Raising a lower bound a few pairs of Majorana operators at a time: one C–C σ bond and one lone pair of oxirane, with one electron removed

Oxirane (C₂H₄O, SMILES C1CO1, with its heavy atoms numbered from the left). Bond lengths in Å: C1–C2 1.46. We keep 4 electrons in 3 localized RHF/6-31G orbitals, and freeze the other 20. Filled in the mean field: 1 = sp(O), 2 = σ(C1–C2). Empty: 3 = σ*(C1–C2).

Let a_p and b_p remove an up and a down electron from orbital p, and E_pq = a_p†a_q + b_p†b_q. Then H = Σ h_pq E_pq + ½ Σ (pq|rs) (E_pq E_rs − δ_qr E_ps) is defined by these rounded integrals, with h_pq = h_qp and (pq|rs) = (qp|rs) = (rs|pq). Any others are set to zero. That can drop small repulsion integrals, apart from their mean field, which we add to h. With that and the rounding, this H is only a model of the active space. Energies are in millihartree.
h11 = −2321, h22 = −1946, h33 = −1123, h12 = 50
(11|11) = 877, (11|22) = 293, (11|33) = 299, (22|22) = 659, (22|33) = 598, (33|33) = 590
(12|12) = 3, (13|13) = 2, (23|23) = 153
(11|12) = 13, (22|12) = −23, (33|12) = −19
(13|23) = −3

Here we take one electron away, and keep the same orbitals and geometry.

Number the spin orbitals so that c_p = a_p and c_(p+3) = b_p. Take the Majorana operators x_j = c_j† + c_j and w_j = c_j† − c_j, the second without its usual factor of i, to keep everything real. They all anticommute, and x_j† = x_j, w_j† = −w_j, x_j² = 1 and w_j² = −1. The occupation of spin orbital j is (1 − x_j w_j)/2. Then H is this sum:
−3747.5 + 646.5 x1w1 − 13.75 x1w2 + 13.75 w1x2 + 401.75 x2w2 + 4.25 x3w3 + 646.5 x4w4 − 13.75 x4w5 + 13.75 w4x5 + 401.75 x5w5 + 4.25 x6w6 + 72.5 x1w1x2w2 + 74.25 x1w1x3w3 + 219.25 x1w1x4w4 + 3.25 x1w1x4w5 − 3.25 x1w1w4x5 + 73.25 x1w1x5w5 + 74.75 x1w1x6w6 − 4 x1w2x3w3 + 3.25 x1w2x4w4 + 0.75 x1w2x4w5 − 0.75 x1w2w4x5 − 5.75 x1w2x5w5 − 4.75 x1w2x6w6 + 0.5 x1w3x4w6 − 0.5 x1w3w4x6 − 0.75 x1w3x5w6 + 0.75 x1w3w5x6 + 4 w1x2x3w3 − 3.25 w1x2x4w4 − 0.75 w1x2x4w5 + 0.75 w1x2w4x5 + 5.75 w1x2x5w5 + 4.75 w1x2x6w6 − 0.5 w1x3x4w6 + 0.5 w1x3w4x6 + 0.75 w1x3x5w6 − 0.75 w1x3w5x6 + 111.25 x2w2x3w3 + 73.25 x2w2x4w4 − 5.75 x2w2x4w5 + 5.75 x2w2w4x5 + 164.75 x2w2x5w5 + 149.5 x2w2x6w6 − 0.75 x2w3x4w6 + 0.75 x2w3w4x6 + 38.25 x2w3x5w6 − 38.25 x2w3w5x6 + 0.75 w2x3x4w6 − 0.75 w2x3w4x6 − 38.25 w2x3x5w6 + 38.25 w2x3w5x6 + 74.75 x3w3x4w4 − 4.75 x3w3x4w5 + 4.75 x3w3w4x5 + 149.5 x3w3x5w5 + 147.5 x3w3x6w6 + 72.5 x4w4x5w5 + 74.25 x4w4x6w6 − 4 x4w5x6w6 + 4 w4x5x6w6 + 111.25 x5w5x6w6

E₀ is the lowest energy of this finite-basis H for N↑ = 2 up and N↓ = 1 down electrons. ⟨H⟩ is linear in the moments, the expectation values of products of Majorana operators. As H is real, we can take the state to be real. Then products that are minus their own adjoint have moment zero, and so do those that change N↑ by an odd number. Minimizing ⟨H⟩ over all values of the moments that meet a chosen set of necessary conditions is a semidefinite program, and gives a lower bound (the moment or sum-of-squares hierarchy, or bootstrap).

The conditions that we impose are:
- Box bounds: every moment is within ±1.
- The square O†O has ⟨O†O⟩ ≥ 0 for every real combination O of the operators in a chosen basis, so that their moment matrix ⟨A†B⟩ is positive semidefinite. The basis can hold 1 and any product of two Majorana operators. The matrix has two blocks: mixed, for those that change N↑ by one, and same-spin, for the others. A moment enters the program when it first appears in H or in a condition, so a larger basis can bring new unknowns. So we test a candidate on the known part of its matrix, leaving out the operators whose products with it are new moments.
- Sum rules: ⟨(2N↑ − 4)P⟩ = ⟨(2N↓ − 2)P⟩ = 0 for every operator P that the basis can hold, where 2N↑ = 3 − x1w1 − x2w2 − x3w3 and 2N↓ = 3 − x4w4 − x5w5 − x6w6.

This H is small enough to diagonalize, so we do that first. To make a trial state, we take the main kets of the exact lowest state, and optimize and round their amplitudes. This trial state, which we don't normalize, gives an upper bound. Its kets give the occupations of the spin orbitals, whose creators stand in that order.
ψ = 50|110100⟩ − 13|110010⟩ + |101001⟩
Its energy is U ≈ −5138.486. By the gap we mean U minus the lower bound, and by a gain or loss a rise or fall of the lower bound. We also use E₀ to judge our progress and decide when to stop.

We start with these operators in the basis:
Block same-spin: 1, x1w1, x2w2, x3w3, x4w4, x5w5, x6w6
The bound is then −5387.2.

At each step we look for single operators or small groups that would rule out the current minimizer, and shortlist them, mainly by cheap estimates that use ψ. We try each candidate by solving again, and keep the one that raises the bound most per operator. Those that we show or work through are picked afterwards: the winner, and a sample that favours large gains and violations. Choices are made before rounding, and ties or very near ties are broken arbitrarily. Gains, losses and computed bounds follow from the rounded gaps, so a very small gain or loss shows as zero. Moments, matrix entries, weights and other diagnostics are each rounded from unrounded values, so they can disagree in the last digits, or show as zero when small. Numbers are computed in floating point unless they are called proved. Proved bounds are rounded outwards, and the windows between them come from the printed numbers. By the minimizer we mean the optimal moments, taken near their analytic centre if they aren't unique.

In tables, O combines the new operators, and perhaps some already in the basis, so that its square has a negative average at the minimizer.

Steps 1 to 3, showing only what we keep:
step | gap | add | O | ⟨O†O⟩ | in ψ | gain
1 | 248.7 | x1w2 | x1w2 + x3w3 − 1 | −2.9 | 1.0 | 34.7
2 | 214.0 | x4x5 | x5w5 + 0.8 x4x5 − 0.6 | −0.56 | 0.17 | 23.0
3 | 191.0 | w1x2 | w1x2 − 0.8 x1w2 − 0.8 x4w4 | −1.3 | 0.68 | 12.0

The dual solution is a certificate: it writes ⟨H⟩ as the bound plus nonnegative terms, such as weighted squares. A term's slack is its value in ψ, so the slacks add up to the gap and show where the bound, or ψ, falls short. In a tight certificate, an operator's square can therefore have a large weight only if the operator nearly annihilates ψ. A certificate's split into squares isn't unique, so squares that we quote in different places can come from different splits.

Step 4. The gap is 179.0. We try 23 candidates, and show 5.
Terms with most slack, taking at most one from each block: 38(1 + ⟨x2w3x5w6⟩) has 38; 38(1 − ⟨x2w3w5x6⟩) has 38.
The off-diagonal moments that lower the minimizer's energy most, relative to ψ, are ⟨x2w3x5w6⟩ = −1 (−0.01 in ψ; coefficient 38.25 in ⟨H⟩, counting every term with this moment), ⟨x2w3w5x6⟩ = 1 (0.01 in ψ; coefficient −38.25 in ⟨H⟩) and ⟨w2x3x5w6⟩ = 1 (0.01 in ψ; coefficient −38.25 in ⟨H⟩).
Gains from some candidates: x1w3, w2x3 and x5w6 → 0.8; x4w5 → 8.7; w4x5 → 8.7; x2x5, w2w4 and w2x5 → 1.2; x2w5, w2x4 and w2w5 → 1.2.
A larger group can help where its members can't. So when progress is slow, we may also add many of a block's operators at once, and repeatedly drop those that the certificate needs least. Of the groups along the way that are small enough for one step (never over 14) and keep over 15% of the gain that the pruning starts with, we take the one that gains most per operator. Blocks that lack fewer than four operators are left out. A dash means that the operators added gain too little to be worth pruning, or that pruning left no such group.
block | missing operators | gain from all | group left by pruning | its gain | per operator
same-spin | 21 | 174.5 | x2w3, w2x3, w2w3, x5w6, w5x6 | 143.0 | 28.6
mixed | 36 | 179.0 | x2x6, x2w6, w3x5, w3w5 | 75.7 | 18.9
We keep x2w3, w2x3, w2w3, x5w6 and w5x6.

Step 5. The gap is 36.0. We try 24 candidates, and show 6.
Terms with most slack: the square of x2w2 + 0.93 x3w3 − 0.49 x4w4 − 0.18 + … with weight 241 has 12; 8.0(1 + ⟨x1w1x4w5⟩) has 4.1; 8.0(1 − ⟨x1w1w4x5⟩) has 4.1.
Off the diagonal, the energy is lowered most by ⟨x2w2x4w5⟩ = 1 (−0.49 in ψ; coefficient −5.75 in ⟨H⟩), ⟨x2w2w4x5⟩ = −1 (0.49 in ψ; coefficient 5.75 in ⟨H⟩) and ⟨w2x3x5w6⟩ = 0.16 (0.01 in ψ; coefficient −38.25 in ⟨H⟩).
add | O | ⟨O†O⟩ | in ψ | gain
x1x3, x1w3, x4w6 | x1w3 − 0.7 x5w6 + 0.6 w5x6 − 0.4 x1x3 + 0.4 x4w6 | −2.4 | 0.87 | 3.6
x1w3 | x1w3 − 0.9 x5w6 + 0.9 w5x6 | −2.0 | 1.2 | 1.6
x4w5 | x1w1 − x2w2 + x4w5 | −2.8 | 1.0 | 8.8
w4x5 | x1w1 − x2w2 − w4x5 | −2.8 | 1.0 | 8.8
w5w6 | w5x6 − w5w6 + 0.6 w2x3 + 0.5 x2w3 | −0.11 | 0.010 | 0.7
x2w4, x2x5, w2w4 | w2w4 + 0.8 x2w4 − 0.8 x2x5 | −1.2 | 0.84 | 1.1
We keep x4w5.

Step 6. The gap is 27.20. We try 24 candidates, and show 8.
(a) The minimizer has ⟨x1w3x4w6⟩ = −1 (0.00 in ψ; coefficient 0.5 in ⟨H⟩), ⟨x1w3w4x6⟩ = 1 (0.00 in ψ; coefficient −0.5 in ⟨H⟩), ⟨w2x3x4w6⟩ = −1 (−0.04 in ψ; coefficient 0.75 in ⟨H⟩), ⟨x1w2x3w3⟩ = −0.02, ⟨w2x3w4x6⟩ = 1 and ⟨x4w4x6w6⟩ = −0.64. For O = x1w3 + w2x3 + 0.8 x4w6 − 0.8 w4x6,
⟨O†O⟩ = 3.28 + 2⟨x1w2x3w3⟩ + 1.6⟨x1w3x4w6⟩ − 1.6⟨x1w3w4x6⟩ + 1.6⟨w2x3x4w6⟩ − 1.6⟨w2x3w4x6⟩ − 1.28⟨x4w4x6w6⟩ = 3.28 (diagonal) − 5.62 (cross terms) = −2.34, against 4.3 in ψ.
Adding x1w3, x4w6 and w4x6 would bring in 5 new moments, and constrain ⟨x1w3x5w6⟩, ⟨x1w3w5x6⟩, ⟨x2w3x4w6⟩, ⟨x2w3w4x6⟩ and 4 more, whose box-bound terms have slack 0.8 + 0.8 + 0.7 + 0.7 + 2.4 = 5.4. They gain 4.58, and separately they gain 1.57, 1.39 and 1.39.
(b) The minimizer has ⟨x2w2w4x5⟩ = −1 (0.49 in ψ; coefficient 5.75 in ⟨H⟩), ⟨x1w1w4x5⟩ = 1 (0.49 in ψ; coefficient −3.25 in ⟨H⟩) and ⟨x1w1x2w2⟩ = 0.92. For O = x1w1 − x2w2 − w4x5,
⟨O†O⟩ = 3 − 2⟨x1w1x2w2⟩ − 2⟨x1w1w4x5⟩ + 2⟨x2w2w4x5⟩ = 3.00 − 1.84 − 2.00 − 2.00 = −2.84, against 1.0 in ψ.
Adding w4x5 would bring in the new moments ⟨x2w3w4x5⟩ and ⟨w2x3w4x5⟩, and constrain ⟨x1w1w4x5⟩, ⟨x2w2w4x5⟩, ⟨x1w2w4x5⟩, ⟨w1x2w4x5⟩ and ⟨x4w4x5w5⟩, whose box-bound terms have slack 4.1 + 1.5 + 0.8 + 0.8 + 0.1 = 7.3. It gains 8.35.
Gains from other candidates: x1x3, x1w3 and x4w6 → 3.57; x1x3, x1w3 and w4x6 → 3.57; x1w3 → 1.57; x2x3 → 4.71; w4x6 → 1.39; x2w4, x2x5 and w2w4 → 1.16.
We keep w4x5. To see why w4x5 and x4w5 go together, note that w4x5|110100⟩ = −x4w5|110100⟩. So this ket of ψ is annihilated by w4x5 + x4w5. Its square averages to 0.001 in ψ, against 1.0 for w4x5 alone. The new certificate has w4x5 in the square of w4x5 + 0.99 x4w5 + 0.09 x2w2 + 0.008 w1x2 + …, with weight 47, and its cross terms with w4x5 supply all of the coefficient 0.75 of ⟨w1x2w4x5⟩ in ⟨H⟩.

Step 7. The gap is 18.85. We try 24 candidates, and show 8.
Terms with most slack: the square of x2w2 + 0.93 x3w3 − 0.49 x4w4 + 0.19 x4x5 + … with weight 241 has 9.2.
Off the diagonal, the energy is lowered most by ⟨w2x3x5w6⟩ = 0.16 (0.01 in ψ; coefficient −38.25 in ⟨H⟩), ⟨w2x3w5x6⟩ = −0.16 (−0.01 in ψ; coefficient 38.25 in ⟨H⟩), ⟨x1w3x5w6⟩ = 1 (0.00 in ψ; coefficient −0.75 in ⟨H⟩) and ⟨x1w3w5x6⟩ = −1 (0.00 in ψ; coefficient 0.75 in ⟨H⟩).
The minimizer has ⟨w1x3w4x6⟩ = −1 (0.00 in ψ; coefficient 0.5 in ⟨H⟩), ⟨w1x3w5x6⟩ = 1 (0.00 in ψ; coefficient −0.75 in ⟨H⟩) and ⟨x1w1⟩ = −0.93. For O = w1x3 + 0.6 x1x3 + 0.6 w4x6 − 0.6 w5x6,
⟨O†O⟩ = 2.08 + 1.2⟨x1w1⟩ + 1.2⟨w1x3w4x6⟩ − 1.2⟨w1x3w5x6⟩ = 2.08 − 1.12 − 1.20 − 1.20 = −1.44, against 0.88 in ψ.
Adding x1x3, w1x3 and w4x6 would bring in 5 new moments, and constrain ⟨w1x3x5w6⟩, ⟨w1x3w5x6⟩, ⟨x2w3w4x6⟩, ⟨w2x3w4x6⟩ and ⟨w1x3w4x6⟩, whose box-bound terms have slack 0.8 + 0.8 + 0.7 + 0.7 + 0.5 = 3.5. They gain 3.49, and separately they gain 0.12, 1.52 and 1.37.
Other candidates:
add | O | ⟨O†O⟩ | in ψ | gain
x1w3 | x1w3 − 0.9 x5w6 + 0.9 w5x6 | −2.0 | 1.2 | 1.57
x1w3, w1x3, x4w6 | x5w6 − 0.9 w5x6 − 0.8 x1w3 + 0.8 w1x3 − 0.6 x4w6 | −4.1 | 3.7 | 4.54
w1w2 | w1x2 + w1w2 − x2w2 + 0.7 x1w1 + 0.3 w4x5 − 0.3 x5w5 | −0.079 | 0.028 | 0.07
w1x3 | w1x3 + 0.9 x5w6 − 0.9 w5x6 | −2.0 | 1.2 | 1.52
x2x3 | w2x3 + 0.9 x2x3 − 0.4 x5w6 + 0.4 w5x6 | −0.11 | 0.037 | 4.50
x4w6 | x2w3 + 0.7 w2w3 − 0.7 x4w6 | −0.81 | 0.53 | 1.37
w1w5, x3x6, x3w6 | x3x6 − 0.7 w1w5 − 0.7 x3w6 | −0.82 | 0.58 | 0.75
We keep x2x3. Note that x2x3|110100⟩ = −w2x3|110100⟩. So this ket of ψ is annihilated by x2x3 + w2x3. Its square averages to 0.001 in ψ, against 1.0 for x2x3 alone. The new certificate has x2x3 in the square of w2x3 + x2x3 + 0.66 w2w3 + 0.66 x2w3 + …, with weight 254.

Step 8. The gap is 14.35. We try 24 candidates, and show 8.
The minimizer has ⟨x1w3x5w6⟩ = 1 (0.00 in ψ; coefficient −0.75 in ⟨H⟩), ⟨x1w3w5x6⟩ = −1 (0.00 in ψ; coefficient 0.75 in ⟨H⟩) and ⟨x5w5x6w6⟩ = 0.68. For O = x1w3 − 0.9 x5w6 + 0.9 w5x6,
⟨O†O⟩ = 2.62 − 1.8⟨x1w3x5w6⟩ + 1.8⟨x1w3w5x6⟩ − 1.62⟨x5w5x6w6⟩ = 2.62 − 1.80 − 1.80 − 1.10 = −2.08, against 1.2 in ψ.
Adding x1w3 would bring in the new moments ⟨x1w3x4w5⟩ and ⟨x1w3w4x5⟩, and constrain ⟨x1w3x5w6⟩ and ⟨x1w3w5x6⟩, whose box-bound terms have slack 0.8 + 0.8 = 1.6. It gains 1.57.
Other candidates:
add | O | ⟨O†O⟩ | in ψ | gain
x1w3, w1x3, x4w6 | x5w6 − 0.9 w5x6 − 0.8 x1w3 + 0.8 w1x3 − 0.6 x4w6 | −4.1 | 3.7 | 4.65
x1w3, w1x3, w4x6 | w5x6 − 0.9 x5w6 + 0.8 x1w3 − 0.8 w1x3 − 0.6 w4x6 | −4.1 | 3.7 | 4.65
x1w3, w1w3, x4w6 | x1w3 + 0.6 w1w3 + 0.6 x4w6 − 0.6 x5w6 | −1.5 | 0.88 | 3.73
w1x3 | w1x3 + 0.9 x5w6 − 0.9 w5x6 | −2.1 | 1.2 | 1.57
w1x3, w1w3, w4x6 | w1x3 − 0.7 w5x6 + 0.6 x5w6 − 0.4 w1w3 + 0.4 w4x6 | −2.4 | 0.87 | 3.73
x4w6 | w2x3 + 0.7 x2x3 + 0.7 x4w6 | −0.80 | 0.53 | 1.37
x1x6, x1w6, w3x5 | x1w6 − 0.7 x1x6 − 0.7 w3x5 | −0.82 | 0.58 | 0.75
We keep x1w3.

Step 9. The gap is 12.78. We try 23 candidates, and show 12.
Terms with most slack: the square of x2w2 + 0.93 x3w3 − 0.44 x4w4 + 0.19 x4x5 + … with weight 267 has 5.1.
(a) The minimizer has ⟨w2x3x4w6⟩ = −1 (−0.04 in ψ; coefficient 0.75 in ⟨H⟩), ⟨x1w3x4w6⟩ = −1 (0.00 in ψ; coefficient 0.5 in ⟨H⟩), ⟨x2w2⟩ = −0.98 and ⟨x1w2x3w3⟩ = −0.03. For O = w2x3 + x4w6 + 0.6 x1w3 + 0.6 x2x3,
⟨O†O⟩ = 2.72 + 2⟨w2x3x4w6⟩ + 1.2⟨x1w2x3w3⟩ + 1.2⟨x2w2⟩ + 1.2⟨x1w3x4w6⟩ = 2.72 − 2.00 − 0.04 − 1.18 − 1.20 = −1.70, against 1.4 in ψ.
Adding x4w6 would bring in the new moments ⟨x1w2x4w6⟩ and ⟨w1x2x4w6⟩, and constrain ⟨x2w3x4w6⟩, ⟨w2x3x4w6⟩ and ⟨x1w3x4w6⟩, whose box-bound terms have slack 0.7 + 0.7 + 0.5 = 1.9. It gains 1.48.
(b) The minimizer has ⟨w1x3x5w6⟩ = −1 (0.00 in ψ; coefficient 0.75 in ⟨H⟩), ⟨w1x3w5x6⟩ = 1 (0.00 in ψ; coefficient −0.75 in ⟨H⟩) and ⟨x5w5x6w6⟩ = 0.68. For O = w1x3 + 0.9 x5w6 − 0.9 w5x6,
⟨O†O⟩ = 2.62 + 1.8⟨w1x3x5w6⟩ − 1.8⟨w1x3w5x6⟩ − 1.62⟨x5w5x6w6⟩ = 2.62 − 1.80 − 1.80 − 1.10 = −2.08, against 1.2 in ψ.
Adding w1x3 would bring in the new moments ⟨w1x3x4w5⟩ and ⟨w1x3w4x5⟩, and constrain ⟨w1x3x5w6⟩ and ⟨w1x3w5x6⟩, whose box-bound terms have slack 0.8 + 0.8 = 1.6. It gains 1.54.
Gains from other candidates: x1x2 → 0.12; w4x6 → 1.48; x1x5, w1x5 and x3w6 → 0.53; x1w5, w1w5 and x3x6 → 0.53; x1w6, w1w6 and x3x5 → 0.53; w1w4, x3x6 and x3w6 → 0.50; w1x6, w1w6 and x3w4 → 0.50; w1x6, w1w6 and x3x5 → 0.75; w1x6, w1w6 and x3w5 → 0.75; w1w6, x3x5 and w3x5 → 0.49.
We keep w1x3. Note that w1x3|110100⟩ = −x1w3|110100⟩. So this ket of ψ is annihilated by w1x3 + x1w3. Its square averages to 0.001 in ψ, against 1.0 for w1x3 alone. The new certificate has w1x3 in the square of w1x3 + x1w3 + 0.38 x2w3 + 0.04 x5w6 + …, with weight 10, and its cross terms with w1x3 supply all of the coefficient 0.75 of ⟨w1x3x5w6⟩ in ⟨H⟩.

Step 10. The gap is 11.24. We try 23 candidates, and show 9.
Off the diagonal, the energy is lowered most by ⟨x2w3x5w6⟩ = −0.07 (−0.01 in ψ; coefficient 38.25 in ⟨H⟩), ⟨x2w3w5x6⟩ = 0.07 (0.01 in ψ; coefficient −38.25 in ⟨H⟩) and ⟨w2x3x5w6⟩ = 0.07 (0.01 in ψ; coefficient −38.25 in ⟨H⟩).
add | O | ⟨O†O⟩ | in ψ | gain
x1x3, x4w6, w4x6 | x1w3 + 0.8 w2x3 + 0.7 x4w6 − 0.7 w4x6 − 0.5 x1x3 | −2.5 | 2.6 | 5.24
w1w3, x4w6, w4x6 | w1x3 + 0.8 x2w3 − 0.7 x4w6 + 0.7 w4x6 − 0.5 w1w3 | −2.5 | 2.6 | 5.24
x4w6 | x2w3 − x4w6 + 0.6 w1x3 + 0.6 w2w3 | −1.7 | 1.4 | 1.54
w4x6 | x2w3 + w4x6 + 0.6 w1x3 + 0.6 w2w3 | −1.7 | 1.4 | 1.54
x2x4, x3w6, w3w6 | w3w6 − 0.7 x2x4 − 0.7 x3w6 | −0.74 | 0.53 | 0.49
x2w4, w2w4, w3x6 | x2w4 + 0.7 w2w4 − 0.7 w3x6 | −0.80 | 0.53 | 0.62
x2x6, x2w6, w3w4 | x2x6 − 0.7 x2w6 − 0.7 w3w4 | −0.82 | 0.53 | 0.75
x2x6, w2x6, w3w4 | x2x6 + 0.7 w2x6 − 0.7 w3w4 | −0.80 | 0.53 | 0.62
x2x6, x3w4, w3w4 | w3w4 − 0.7 x2x6 − 0.7 x3w4 | −0.74 | 0.53 | 0.49
We keep x1x3, x4w6 and w4x6. Note that x1x3|110100⟩ = −w1x3|110100⟩. So this ket of ψ is annihilated by x1x3 + w1x3. Its square averages to 0 in ψ, against 1.0 for x1x3 alone. The new certificate has x1x3 in the square of w2w3 + 0.87 x2w3 − 0.87 w2x3 + 0.55 x1x3 + 0.27 w1x3 + …, with weight 19.

If a square averages to −v at the minimizer, forcing it up to zero should raise the bound by about kv²/2, where k is its stiffness. A new operator often gains more than that, since it allows other squares too. One extra solve gives the stiffness of every square: 1/k = gᵀ(∇²Φ)⁻¹g, where g is the gradient of that average with respect to the independent moments, and Φ = −μ Σ log det is the interior-point solver's barrier, summed over the blocks and scalar inequalities, at the central path's point with μ = gap/200. These estimates can be a poor guide, so we leave them out at steps where box bounds account for much of the gap.

Step 11. The gap is 6.00. We try 22 candidates, and show 7.
Terms with most slack: the square of x2w2 + 0.93 x3w3 − 0.45 x4w4 + 0.19 x4x5 + … with weight 270 has 4.7.
(a) The minimizer has ⟨x1w3x4w6⟩ = −0.022 (0.000 in ψ; coefficient 0.5 in ⟨H⟩), ⟨x6w6⟩ = 1, ⟨x1w1x3w3⟩ = −0.985 and ⟨w1x3x4w6⟩ = 0.002. For O = x4x6 − x4w6 − 0.5 x1w3 − 0.5 w1x3,
⟨O†O⟩ = 2.5 − 2⟨x6w6⟩ + ⟨x1w3x4w6⟩ + ⟨w1x3x4w6⟩ + 0.5⟨x1w1x3w3⟩ = 2.5000 − 2.0000 − 0.0220 + 0.0020 − 0.4925 = −0.0125, against 0.0019 in ψ.
Adding x4x6 would bring in the new moments ⟨x1x3x4x6⟩, ⟨x2x3x4x6⟩ and ⟨w2w3x4x6⟩, and give the enlarged matrix the lowest eigenvalue −0.010, whose eigenvector's square has stiffness 100, which suggests a gain of 0.01. It gains 0.51.
(b) The minimizer has ⟨w1x3w5x6⟩ = −0.097 (0.00 in ψ; coefficient −0.75 in ⟨H⟩). For O = w5x6 − w5w6 + 0.1 w1x3,
⟨O†O⟩ = 2.01 − 2⟨x6w6⟩ + 0.2⟨w1x3w5x6⟩ = 2.0100 − 2.0000 − 0.0194 = −0.0094, against 0.011 in ψ.
Adding w5w6 would bring in the new moments ⟨x1x3w5w6⟩, ⟨x2x3w5w6⟩ and ⟨w2w3w5w6⟩, and give eigenvalue −0.0074 and stiffness 860, so we expect 0.02. It gains 0.35.
Gains from other candidates: x1x2 → 0.01; w1w2 → 0.01; x5x6 → 0.35; x5x6 and w5w6 → 0.93; w2x6, w2w6 and x3w4 → 0.43.
We keep x4x6. Note that x4x6|110100⟩ = x4w6|110100⟩. So this ket of ψ is annihilated by x4x6 − x4w6. Its square averages to 0.001 in ψ, against 1.0 for x4x6 alone. The new certificate has x4x6 in the square of x4x6 − x4w6 − 0.008 w5x6 + …, with weight 174, and its cross terms with x4x6 supply −2.8 of the coefficient −13.75 of ⟨x4w5⟩ in ⟨H⟩.

Step 12. The gap is 5.49. We try 22 candidates, and show 9.
Off the diagonal, the energy is lowered most by ⟨x2w3x5w6⟩ = −0.07 (−0.01 in ψ; coefficient 38.25 in ⟨H⟩), ⟨w2x3x5w6⟩ = 0.07 (0.01 in ψ; coefficient −38.25 in ⟨H⟩) and ⟨x2w3w5x6⟩ = 0.06 (0.01 in ψ; coefficient −38.25 in ⟨H⟩).
add | lowest eigenvector of the enlarged matrix | eigenvalue −v | eigenvector's square in ψ | k | kv²/2 | gain
x1x2 | 0.5 x1x2 + 0.5 x1w2 − 0.4 x1w1 + 0.4 x2w2 + … | −0.016 | 0.0066 | 33 | <0.01 | 0.03
w1w2 | 0.5 w1w2 + 0.5 w1x2 + 0.4 x1w1 − 0.4 x2w2 + … | −0.016 | 0.0066 | 33 | <0.01 | 0.03
x5x6 | 0.7 x5w6 − 0.6 x5x6 − 0.3 w1x3 − 0.2 x1w3 + … | −0.0076 | 0.0060 | 130 | <0.01 | 0.35
w5w6 | 0.7 w5x6 − 0.6 w5w6 − 0.3 x1w3 − 0.2 w1x3 + … | −0.0084 | 0.0074 | 110 | <0.01 | 0.23
x1x6, x1w6, w3w5 | 0.7 x1x6 − 0.7 x1w6 + 0.08 w3w5 | −0.0055 | 0.0070 | 530 | 0.01 | 0.01
w1x6, w1w6, x3x5 | 0.7 w1w6 − 0.7 w1x6 + 0.07 x3x5 | −0.0037 | 0.0052 | 870 | 0.01 | 0.00
w1x6, w1w6, x3w5 | 0.7 w1x6 − 0.7 w1w6 + 0.07 x3w5 | −0.0046 | 0.0061 | 810 | 0.01 | 0.01
x2w5, w3x6, w3w6 | 0.7 w3x6 − 0.7 w3w6 + 0.04 x2w5 | −0.00079 | 0.0018 | 81000 | 0.03 | 0.04
x2x6, x2w6, w3x5 | 0.7 x2w6 − 0.7 x2x6 + 0.05 w3x5 | −0.0015 | 0.0023 | 51000 | 0.06 | 0.08
We keep x5x6.

Step 13. The gap is 5.14. We try 16 candidates.
As a check, we then solve for each operator not yet in block same-spin, with these gains: x1x2 → 0.02; w1w2 → 0.02; w1w3 → 0.00; w4w5 → 0.00; w4w6 → 0.00; w5w6 → 0.41.
The best of these is also the best of our candidates. We keep w5w6. The new certificate has w5w6 in the square of w5x6 − w5w6 − 0.51 x5x6 + 0.5 x5w6 + …, with weight 120.

Step 14. The gap is 4.73. We try 9 candidates, and show 4.
Gains from some candidates: x1x2 → 0.00; w1w2 → 0.00; w4w6 → 0.09; x1x6, x1w6 and w3w4 → 0.05.
We again try pruning whole blocks.
block | missing operators | gain from all | group left by pruning | its gain | per operator
same-spin | 5 | 0.20 | – | – | –
mixed | 36 | 4.70 | x1x5, x1w5, x1x6, x1w6, w1x5, w1w5, w1x6, w1w6, x2x6, x2w6, w3x5, w3w5 | 4.67 | 0.39
We keep x1x5, x1w5, x1x6, x1w6, w1x5, w1w5, w1x6, w1w6, x2x6, x2w6, w3x5 and w3w5.

With 31 operators added, the bound is −5138.544 and the gap is 0.058. We stop here, because little is left to gain in this way.

Gains from completing one block: same-spin → 0.021; mixed → 0.025.
Putting every allowed operator into the basis would leave a gap of 0.033.

The sum-of-squares certificate for the conditions that we chose, rounded to rational numbers and verified in exact arithmetic, proves E₀ ≥ −5138.544. These are some of its main squares:
weight | operator | slack
504 | x2x3 + 0.99 w2x3 + 0.48 w2w3 + 0.47 x2w3 + … | 0.014
221 | x2x6 − x2w6 − 0.1 w3x5 + 0.1 w3w5 + … | 0.021
66 | x2w3 + 0.97 w2w3 − 0.83 w1x3 − 0.82 x1x3 + … | 0.006
45 | x1x6 − x1w6 + w1x6 − w1w6 | <0.0001
45 | x1x5 − x1w5 + w1x5 − w1w5 | 0
27 | x5w6 − w5w6 − 0.96 x5x6 + 0.94 w5x6 + … | <0.0001

With the trial state, we have proved −5138.544 ≤ E₀ ≤ −5138.486, a window of 0.058. Our earlier diagonalization gave E₀ ≈ −5138.519, so the lower bound is off by 0.025 and the upper by 0.033.